Weighted cluster bounds for the spinless t–V model on a chain with four-rings, hexagons and five sites per cell at n = 1/2

Spinless fermions move on an infinite one-dimensional lattice with sites A, B, C, D and E in each cell. Each cell's bonds, with the far end's cell offset in brackets, are of four types:
  α: A–D, A–E
  β: B–D, B–E, C–D, C–E
  γ: A–A(1)
  δ: C–B(1)
Coordination numbers are 4 for A, and 3 for B, C, D and E.

  H = Σ_bonds [−t T_ij + V q_i q_j],

with T_ij = c†_i c_j + h.c. and q_i = n_i − ½. Here t = 1 and V = 1. There are n = 1/2 fermions per site, or 5/2 per cell, and e is the ground-state energy per site. How well do clusters of 2 to 14 sites bound e from below?

Bounds are rounded outwards (lower ones down, upper ones up). Unless stated otherwise, gaps and percentages come from the printed numbers.

Single bonds. First write H as a sum of two-site operators h.
  α, 2 per cell (1 = A, 2 = D): h = −T_12 + q_1 q_2. With N = 0 to 2 fermions the lowest levels are 0.25, −1.25 and 0.25.
  β, 4 per cell (1 = B, 2 = D): the same h as α.
  γ, 1 per cell (1 = A, 2 = A): the same h as α.
  δ, 1 per cell (1 = C, 2 = B): the same h as α.
The minima add, so e ≥ [2 × (−1.25) + 4 × (−1.25) − 1.25 − 1.25]/5 = −2.0000.

Upper bounds come from trial states. Uncorrelated sites, filled at random, have energy 0. A Hartree–Fock state in a doubled cell (densities that differ by up to 0.67 on equivalent sites) gives e ≤ −0.8435. Matrix-product states of bond dimension 16 and 40 give e ≤ −0.8472 and −0.8473. A gap is the distance from a lower bound to −0.8473, relative to the energy 0.8473 gained over the uncorrelated sites.

Anderson's clusters. Averaging a ground state over the lattice's symmetries keeps its energy and gives equivalent terms equal means. The equivalent sites are B ~ C and D ~ E. So if a cluster operator h has the same total coefficient, for each type of term, as one cell of H, then 5e = ⟨h⟩, which is at least the lowest level λ of h over all sectors of particle number. Particle–hole symmetry makes a chemical potential unnecessary. A cluster's means refer to the lowest state of h, or to a mixture if there are several. Several clusters (I, II, …) may share h, and then their λ add. In equal sharing, each of them counts once for every symmetric copy that it has per cell. The table gives the lower bound on e when each total is shared equally, and when the shares are optimized. Sites are named by position, so B1 is site B of cell 1.
row | sites | shape | bonds | largest sector | equal weights | optimized | gap | seconds
(a) | A0 B0 D0; C0 D0 B1; A0 D0 A1 | path; path; path | 1α 1β; 1β 1δ; 1α 1γ | 3 | −1.4221 | −1.4053 | 66% | 0.1
(b) | C0 D0 B1; A0 D0 A1 | path; path | 1β 1δ; 1α 1γ | 3 | −1.5624 | −1.5624 | 84% | <0.1
(c) | A0 C0 D0 B1; A0 C0 D0 A1 | path; path | 1α 1β 1δ; 1α 1β 1γ | 6 | −1.4517 | −1.4053 | 66% | <0.1
(d) | A0 C0 D0 B1; A0 D0 E0 A1 | path; star | 1α 1β 1δ; 2α 1γ | 6 | −1.3790 | −1.3779 | 63% | <0.1
(e) | A0 C0 D0 A1 B1 | path | 1α 1β 1γ 1δ | 10 | −1.3469 | −1.3469 | 59% | <0.1
(f) | A0 C0 D0 E0 A1 B1 | 4-ring, two dangling sites | 2α 2β 1γ 1δ | 20 | −1.0302 | −1.0302 | 22% | <0.1
(g) | A0 B0 C0 D0 E0 A1 B1 | three 4-rings, two dangling sites | 2α 4β 1γ 1δ | 35 | −0.9874 | −0.9600 | 13% | <0.1
(h) | A0 C0 D0 E0 A1 B1 D1 E1 | two 4-rings, four 6-rings | 4α 4β 1γ 1δ | 70 | −1.0200 | −1.0200 | 20% | <0.1
(i) | A0 C0 A1 B1 C1 D1 E1 A2 | three 4-rings, three dangling sites | 2α 4β 2γ 1δ | 70 | −0.9289 | −0.9023 | 6.5% | 0.1
(j) | A0 B0 C0 D0 E0 A1 B1 D1 E1 | four 4-rings, four 6-rings | 4α 6β 1γ 1δ | 126 | −0.9560 | −0.9296 | 9.7% | 0.2
(k) | A0 C0 A1 B1 C1 D1 E1 A2 B2 | three 4-rings, four dangling sites | 2α 4β 2γ 2δ | 126 | −0.8781 | −0.8781 | 3.6% | <0.1
(l) | A0 B0 C0 D0 E0 A1 B1 C1 D1 E1 | six 4-rings, four 6-rings | 4α 8β 1γ 1δ | 252 | −0.9597 | −0.9233 | 9.0% | 0.2
(m) | C0 A1 B1 C1 D1 E1 A2 B2 C2 D2 E2 B3 | six 4-rings, four 6-rings, two dangling sites | 4α 8β 1γ 3δ | 924 | −0.9261 | −0.9126 | 7.7% | 0.7
(n) | A0 A1 B1 C1 D1 E1 A2 B2 C2 D2 E2 A3 | six 4-rings, four 6-rings, two dangling sites | 4α 8β 3γ 1δ | 924 | −0.9177 | −0.8705 | 2.7% | 0.8
(o) | A0 B0 C0 D0 E0 A1 B1 C1 D1 E1 A2 B2 D2 E2 | seven 4-rings, eight 6-rings | 6α 10β 2γ 2δ | 3432 | −0.9020 | −0.8607 | 1.6% | 3
(p) | A0 C0 A1 B1 C1 D1 E1 A2 B2 C2 D2 E2 A3 B3 | six 4-rings, four 6-rings, four dangling sites | 4α 8β 3γ 3δ | 3432 | −0.8818 | −0.8579 | 1.3% | 2
With equal weights (c), (h), (j), (l), (m), (n), (o) and (p) each lose to some smaller cluster. Optimized, (n) with 12 sites beats every equal-weight row. At equal size, optimized (i) beats (h), (k) beats (j) and (p) beats (o) despite having fewer bonds.

Number the sites as listed, from 1. Row (a) has bonds α 13, β 23 in I, β 12, δ 13 in II and α 12, γ 13 in III. Its optimized weights round to
  h on I = −1.4 T_13 − 2.33 T_23 + 1.4 q_1 q_3 + 2.33 q_2 q_3.
  h on II = −1.67 T_12 − T_13 + 1.67 q_1 q_2 + q_1 q_3.
  h on III = −0.6 T_12 − T_13 + 0.6 q_1 q_2 + q_1 q_3.
With 0, 1, 2, … fermions the lowest levels are about 0.93, −3.275, −3.275, 0.93 on I; 0.67, −2.346, −2.346, 0.67 on II; 0.40, −1.405, −1.405, 0.40 on III. The proved minima give e ≥ [−3.2754 − 2.3458 − 1.4053]/5 = −1.4053.

Row (d) has bonds α 13, β 23, δ 24 in I and α 12 13, γ 14 in II. Its optimized weights round to
  h on I = −0.88 T_13 − 4 T_23 − T_24 + 1.44 q_1 q_3 + 4 q_2 q_3 + q_2 q_4.
  h on II = −1.12(T_12 + T_13)/2 − T_14 + 0.56(q_1 q_2 + q_1 q_3)/2 + q_1 q_4.
The levels are about 1.61, −5.15, −5.408, −5.15, 1.61 on I; 0.39, −1.481, −1.468, −1.481, 0.39 on II. The proved minima give e ≥ [−5.4081 − 1.4815]/5 ≥ −1.3780. Keeping more decimals of the minima gives −1.3779.

Row (i) has bonds α 36 37, β 46 47 56 57, γ 13 38, δ 24. In its certificate, h is the sum over rows of the coefficient times the average of the operators.
operators | equal share | mean at equal shares (uncertified) | optimized coefficient, rounded
T_ij on β bonds, total −4:
  T_46, T_47 | 1/2 | 0.28 | −2.58
  T_56, T_57 | 1/2 | 0.52 | −1.42
q_i q_j on β bonds, total 4:
  q_4 q_6, q_4 q_7 | 1/2 | −0.07 | 3.79
  q_5 q_6, q_5 q_7 | 1/2 | −0.14 | 0.21
The terms that leave no choice add −2(T_36 + T_37)/2 − (T_13 + T_38)/2 − T_24 + 2(q_3 q_6 + q_3 q_7)/2 + (q_1 q_3 + q_3 q_8)/2 + q_2 q_4.
The levels are about 2.00, −2.38, −4.14, −4.511, −4.43, −4.511, −4.14, −2.38, 2.00. The proved minimum gives e ≥ −4.5114/5 ≥ −0.9023. Equal weights let ⟨T_56⟩ exceed ⟨T_46⟩ by 0.24, and the optimum brings both to about 0.42.

Reweighting (i) gains 0.0266, or 33% of its gap at equal weights. By the unrounded bounds of separate runs, reweighting only q_i q_j gives 62% of that gain and only T_ij gives 61%.

The gap 0.0550 of (i) splits among the terms of H by the difference of their uncertified means:
term | coefficient per site | mean in the bound | in the best trial state | part of the gap
T_ij on α bonds | −0.4 | 0.345 | 0.364 | −0.008
T_ij on β bonds | −0.8 | 0.416 | 0.376 | 0.032
T_ij on γ bonds | −0.2 | 0.514 | 0.420 | 0.019
T_ij on δ bonds | −0.2 | 0.692 | 0.591 | 0.020
q_i q_j on α bonds | 0.4 | −0.101 | −0.119 | −0.007
q_i q_j on β bonds | 0.8 | −0.108 | −0.121 | −0.010
q_i q_j on γ bonds | 0.2 | −0.147 | −0.115 | 0.006
q_i q_j on δ bonds | 0.2 | −0.172 | −0.156 | 0.003

Result: −0.8579 ≤ e ≤ −0.8473, a gap of 1.3%. The lower bound comes from row (p), by a separate certificate that is not shown.